Casimir inequalities for a spin-1 Heisenberg strip with three sites, one square and four hexagons per cell

Each cell n ∈ ℤ has spins aₙ, bₙ and cₙ of length 1 (ħ = 1), and

H = Σₙ [aₙ·bₙ + aₙ·cₙ + cₙ·aₙ₊₂ + bₙ·bₙ₊₁ + 2 cₙ·cₙ₊₁].

Bound the ground-state energy per cell, e, in exact rationals by adding angular momenta.

Bounds and percentage ranges are rounded outwards (lower ends down, upper ends up). The gap and percentages come from the printed bounds.

Averaged over n, let x = ⟨aₙ·bₙ⟩, y = ⟨aₙ·cₙ + cₙ·aₙ₊₂⟩/2, z = ⟨bₙ·bₙ₊₁⟩ and u = ⟨cₙ·cₙ₊₁⟩, so that e = x + 2y + z + 2u. A block here is two groups of spins, with one coupling inside each and one between them. The pairs in a group of total length A add up to [A(A + 1) − Σs(s + 1)]/2, and groups of lengths A ≥ B have a scalar product in [−B(A + 1), AB]. A block's lowest level, averaged over its images under the lattice's symmetries, is a linear inequality on the means, and a linear program combines these.

Single bonds give x ≥ −2, y ≥ −2, z ≥ −2 and u ≥ −2, so e ≥ −2 − 4 − 2 − 4 = −12.

Blocks of three spins:
- b₂·(b₁ + a₂) ≥ −1×(2 + 1), so x + z ≥ −3 (the last optimum had −4).
- c₁·(a₁ + a₃) ≥ −1×(2 + 1), so y ≥ −3/2 (was −2).
- c₂·(c₁ + c₃) ≥ −1×(2 + 1), so u ≥ −3/2 (was −2).
Then e = (x + z) + 2y + 2u ≥ −3 − 3 − 3 = −9. An optimal point is x = −3/2, y = −3/2, z = −3/2, u = −3/2.

Blocks of four spins:
- a₃·(c₁ + b₃ + c₃) ≥ −1×(3 + 1), so x + 2y ≥ −4 (was −9/2).
- b₂·(b₁ + a₂ + b₃) ≥ −1×(3 + 1), so x + 2z ≥ −4 (was −9/2).
- c₂·(c₁ + a₂ + c₃) ≥ −1×(3 + 1), so y + 2u ≥ −4 (was −9/2).
Then e = (1/2)(x + 2y) + (1/2)(x + 2z) + (y + 2u) ≥ −2 − 2 − 4 = −8. An optimal point is x = −2, y = −1, z = −1, u = −3/2. Such blocks of five or six gain nothing in x, y, z and u alone.

All two-group blocks of up to six among nine consecutive spins (ordered a₁, b₁, c₁, a₂, …), with 18 unknowns, stay at −8.

From above, take products of blocks in which two groups at full length are coupled to their least total spin. The projection theorem gives the moments, and a bond between blocks has their product. Periods of 1, 2 and 3 cells were searched.
- Single spins, repeated every two cells: point a₁, b₂, c₂ up and b₁, c₁, a₂ down. Then x = −1, y = −1, z = −1 and u = −1, so e ≤ −6.
- Pairs: nothing lower was found.
- Up to five spins: nothing lower was found.

Numerically, weighted clusters of 8 spins certify e ≥ −7.792 (0.2 s for the best cluster tried), and a matrix-product state of bond dimension 32 certifies e ≤ −7.210 (2 s). The gap between the rational bounds −8 and −6 is 2.00, about 28% of |e| ≈ 7.210. By the numerical bounds, the rational lower bound's own error is 10 to 40% of that gap.

The matrix-product state has x = −1.298, y = −1.115, z = −1.210 and u = −1.236 (uncertified). Its excess over −8, which includes its own error, is the sum of each inequality's slack times its multiplier:

inequality | slack | multiplier | product
x + 2y ≥ −4 | 0.472 | 1/2 | 0.236
x + 2z ≥ −4 | 0.282 | 1/2 | 0.141
y + 2u ≥ −4 | 0.413 | 1 | 0.413

These products, from the rounded means, add up to 0.790.

With coupling J on the u bonds, e = x + 2y + z + Ju. Other blocks then matter too:
- c₁·(a₁ + c₂ + a₃) ≥ −1×(3 + 1), so 2y + u ≥ −4.
- c₂·(c₁ + a₂ + c₃ + a₄) ≥ −1×(4 + 1), so y + u ≥ −5/2.

J | optimal x, y, z, u | e ≥
0 to 1 | −1, −3/2, −3/2, −1 | −11/2 − J
1 to 4 | −2, −1, −1, −3/2 | −5 − (3/2)J